Shooting with a truncated series for a quadratic-plus-quartic potential in four dimensions

(a) A particle in four dimensions has H = −∇² + V with V = r⁴/10 + r² (ħ²/2m = 1). E₀ is its lowest energy with angular momentum ℓ = 1. Enclose E₀ with a few terms of a Taylor series.
(b) As in (a), with V = r⁴/2 + r².

(a) Writing ψ = rYf(r), with Y a spherical harmonic, makes f a radial function in 6 dimensions, with ∇²f = f″ + 5f′/r and weight r⁵.

Solve (H − E)Pφ = 0 by a series P = Σcₙrⁿ with c₀ = 1, and cut it off, leaving (H − E)Pφ = Rφ. If P > 0 and R ≥ 0, Barta's inequality gives E₀ ≥ E. If R ≤ 0 up to a first zero of P, then Pφ cut off there is a trial state, and E₀ ≤ E.

With E = 34/5 and φ = e^(−r²/2), n(n + 4)cₙ = (2n − 24/5)cₙ₋₂ + (1/10)cₙ₋₆. So c₂ = (−4/5)/12 = −1/15, c₄ = (−16/75)/32 = −1/150 and c₆ = (−6/125 + 1/10)/60 = 13/15000. Stopping there,
  P = 13r⁶/15000 − r⁴/150 − r²/15 + 1 = (r² − 10)²(13r²/15000 + 1/100) + r⁴/1500 + 7r²/150 > 0
  R = 13r¹⁰/150000 − r⁸/1500 + 19r⁶/6250 = (13/150000)r⁶(r² − 50/13)² + 857r⁶/487500 ≥ 0
so E₀ ≥ 34/5 = 6.8.

With E = 36/5 and φ = e^(−r²/2), n(n + 4)cₙ = (2n − 26/5)cₙ₋₂ + (1/10)cₙ₋₆. So c₂ = (−6/5)/12 = −1/10, c₄ = (−7/25)/32 = −7/800 and c₆ = (−119/2000 + 1/10)/60 = 27/40000. Stopping there,
  P(3) = 1 − 9/10 − 567/800 + 19683/40000 < 0
  −R = −27r¹⁰/400000 + 7r⁸/8000 + 271r⁶/100000 = r⁸(7/8000 − 27r²/400000) + 271r⁶/100000 ≥ 0 up to r = 3
so E₀ ≤ 36/5 = 7.2.

So 6.80 ≤ E₀ ≤ 7.20, a gap of 5.8% of the height above the bottom of the well. Numerically (uncertified) E₀ ≈ 6.908. On the same scale the lower bound misses it by 1.6%, and the upper by 4.2%.

(b) With E = 8 and φ = e^(−r²), n(n + 4)cₙ = (4n − 4)cₙ₋₂ − 3cₙ₋₄ + (1/2)cₙ₋₆. So c₂ = 4/12 = 1/3 and c₄ = (4 − 3)/32 = 1/32. Stopping there,
  P = r⁴/32 + r²/3 + 1 > 0
  R = r⁸/64 + 7r⁶/96 + r⁴/8 ≥ 0
so E₀ ≥ 8.

With E = 9 and φ = e^(−r²), n(n + 4)cₙ = (4n − 5)cₙ₋₂ − 3cₙ₋₄ + (1/2)cₙ₋₆. So c₂ = 3/12 = 1/4, c₄ = (11/4 − 3)/32 = −1/128 and c₆ = (−19/128 − 3/4 + 1/2)/60 = −17/2560. Stopping there,
  P(3) = 1 + 9/4 − 81/128 − 12393/2560 < 0
  −R = 17r¹⁰/5120 − 41r⁸/2560 + 79r⁶/2560 = (17/5120)r⁶(r² − 41/17)² + 201r⁶/17408 ≥ 0 up to r = 3
so E₀ ≤ 9.

So 8.00 ≤ E₀ ≤ 9.00, a gap of 11% of the height above the bottom of the well. Numerically (uncertified) E₀ ≈ 8.886. On the same scale the lower bound misses it by 10%, and the upper by 1.3%.